²⁵Mg in the p1/2–s1/2–d5/2 shell model with a Gaussian force, spin 5/2

²⁵Mg is modelled as six protons and seven neutrons outside an inert ¹²C core, in the finite basis of the orbits 0p1/2, 1s1/2 and 0d5/2 at ε = 0, 3.1 and 3.9 MeV. They interact only through the force v exp(−r₁₂²/b²), for oscillator orbitals of length b, with v = −36, −24, −6 and 15 MeV in triplet-even, singlet-even, triplet-odd and singlet-odd states. Bound E, the lowest of the 606 levels with spin I = 5/2 and either parity.

Bounds are rounded outwards (lower ones down, upper ones up). Gaps come from the printed numbers, and each set of other percentages is rounded to sum to 100%, counting any unlisted rest.

Diagonal elements of the interaction V, in MeV:
p1/2–p1/2, J = 0, 1: −1.63, −2.87
p1/2–s1/2, J = 0, 1: −3.46, −1.96 (T = 0) and −0.42, −1.05 (T = 1)
p1/2–d5/2, J = 2, 3: −2.90, −2.46 (T = 0) and −0.41, −1.34 (T = 1)
s1/2–s1/2, J = 0, 1: −1.95, −2.93
s1/2–d5/2, J = 2, 3: −0.69, −2.78 (T = 0) and −1.22, −0.28 (T = 1)
d5/2–d5/2, J = 0…5: −2.16, −1.15, −0.92, −1.24, −0.55, −2.82
Between J = 0 pairs in p1/2, s1/2, d5/2, V ≈ [−1.63, −0.31, −1.14; −0.31, −1.95, −0.64; −1.14, −0.64, −2.16].

Average over all determinants of protons (p1/2)² (s1/2)² (d5/2)², neutrons (p1/2)² (s1/2)² (d5/2)³. Pair counts times means of the unrounded V, isospin 0 then 1, are 3·(−2.8654) + 3·(−1.6251) for p1/2–p1/2, 4·(−2.3352) + 12·(−0.8928) for p1/2–s1/2, 5·(−2.6426) + 15·(−0.9516) for p1/2–d5/2, 3·(−2.9295) + 3·(−1.9530) for s1/2–s1/2, 5·(−1.9111) + 15·(−0.6718) for s1/2–d5/2 and 3.5·(−2.0571) + 6.5·(−0.7784) for d5/2–d5/2. With Σε = 31.9, this centroid, taken without regard to spin, is −75.65.

H is the sum over 78 pairs of V + (ε₁ + ε₂)/12, whose lowest eigenvalues, with their (J, T), are at least −3.640 (1⁺, 0), −3.206 (0⁻, 0), −2.995 (0⁺, 1) and −2.682 (3⁺, 0). So E ≥ 78·(−3.640) ≥ −283.92. By Sasaki's bound one pair state holds at most (13 − 1)/2 = 6 pairs, so filling the multiplets gives E ≥ 18·(−3.640) + 6·(−3.206) + 18·(−2.995) + 36·(−2.682) ≥ −235.22.

Minimizing ⟨H⟩ over two-body density matrices that obey necessary conditions gives a lower bound. Coupled to good angular momentum, the matrix has 30 entries, with ⟨I²⟩ = 35/4 (which fixes the spin only on average) and ⟨T²⟩ ≥ 3/4. D, Q and G require ⟨O†O⟩ ≥ 0 for O = aa, a†a† and a†a, and T1 and T2 require ⟨O†O + OO†⟩ ≥ 0 for a†a†a† and a†a†a, in blocks labelled by the rank, parity and isospin of O. Where a row's optimum clearly violates a block not yet imposed, one is named.
conditions | blocks, largest size | E ≥ | gap | violated eigenvalue | time
D | 16, 3 | −213.84 | 2615% | G(1⁺, 0): −13 | 20 ms
DQ | 32, 3 | −106.41 | 504% | G(1⁺, 0): −2.4 | 30 ms
DG | 36, 3 | −86.78 | 119% | Q(3⁺, 0): −0.14 | 30 ms
DQG | 52, 3 | −85.35 | 91% | T2(5/2⁺, 1/2): −0.17 | 40 ms
+T1 | 75, 8 | −84.12 | 66% | T2(5/2⁺, 1/2): −0.11 | 80 ms
+T2 | 102, 24 | −82.43 | 33% | – | 0.2 s
From above, diagonalization in the better parity sector (1,183 states, 0.2 s) gives −80.74. So −82.43 ≤ E ≤ −80.74 MeV, with the lower bound from the +T2 row, whose own certificate isn't printed. Gaps to that upper bound are shares of 5.09 MeV, the trial state's gain below the centroid.

In the trial state, the DQG certificate's squares make up its gap of 4.61 MeV (G 73%, Q 27%). Of its 20 G blocks, these matter most. Listed, from unrounded values, are the lowest eigenvalue at the DQ optimum, the MeV lost if the block is dropped, its squares' value in the trial state, and the main transitions in its leading square.
block | eigenvalue | loss | value | transitions
(1⁺, 1) | −0.87 | 2.0 | 1.39 | 44% d5/2→d5/2, 36% s1/2→s1/2, 20% p1/2→p1/2
(3⁺, 0) | −1.35 | 1.4 | 0.55 | 68% d5/2→d5/2, 25% d5/2→s1/2, 7% s1/2→d5/2
(3⁺, 1) | −0.16 | 0.39 | 0.90 | 49% d5/2→s1/2, 36% d5/2→d5/2, 15% s1/2→d5/2
(1⁺, 0) | −2.37 | 0.29 | 0.23 | 70% p1/2→p1/2, 18% d5/2→d5/2, 12% s1/2→s1/2
(3⁻, 0) | −0.55 | 0.20 | 0.12 | 95% d5/2→p1/2, 5% p1/2→d5/2
(1⁻, 0) | −0.97 | 0.043 | 0.05 | 93% s1/2→p1/2, 7% p1/2→s1/2
(0⁺, 1) | −0.48 | 0.023 | 0.08 | 93% p1/2→p1/2, 6% d5/2→d5/2
(0⁻, 1) | −0.17 | 0.0071 | 0.03 | 93% s1/2→p1/2, 7% p1/2→s1/2

The orbits' occupations (uncertified), and the number of pairs in the fullest J = 0 isotriplet:
optimum | p1/2 | s1/2 | d5/2 | pairs
DQ | 3.64 | 2.11 | 7.25 | 14.11
DQG | 3.93 | 3.08 | 5.99 | 3.50
+T1 | 3.89 | 3.52 | 5.59 | 3.43
+T2 | 3.94 | 3.60 | 5.46 | 3.04
diagonalization | 3.96 | 3.60 | 5.44 | 2.98

The lowest level of each of these spins, with the same H, has these two lower bounds and upper bound:
I | DQG | +T2 | E ≤
1/2 | −85.46 | −82.74 | −78.79
3/2 | −85.46 | −82.65 | −80.80
5/2 | −85.35 | −82.43 | −80.74
7/2 | −85.13 | −82.07 | −79.72
9/2 | −84.81 | −81.57 | −79.64
11/2 | −84.38 | −80.92 | −78.54
13/2 | −83.83 | −80.11 | −78.62
These figures can't order I = 1/2, 5/2, 7/2, 9/2 or 11/2 against I = 3/2. Above the I = 3/2 level, I = 13/2 lies at 0.69 to 4.03 MeV.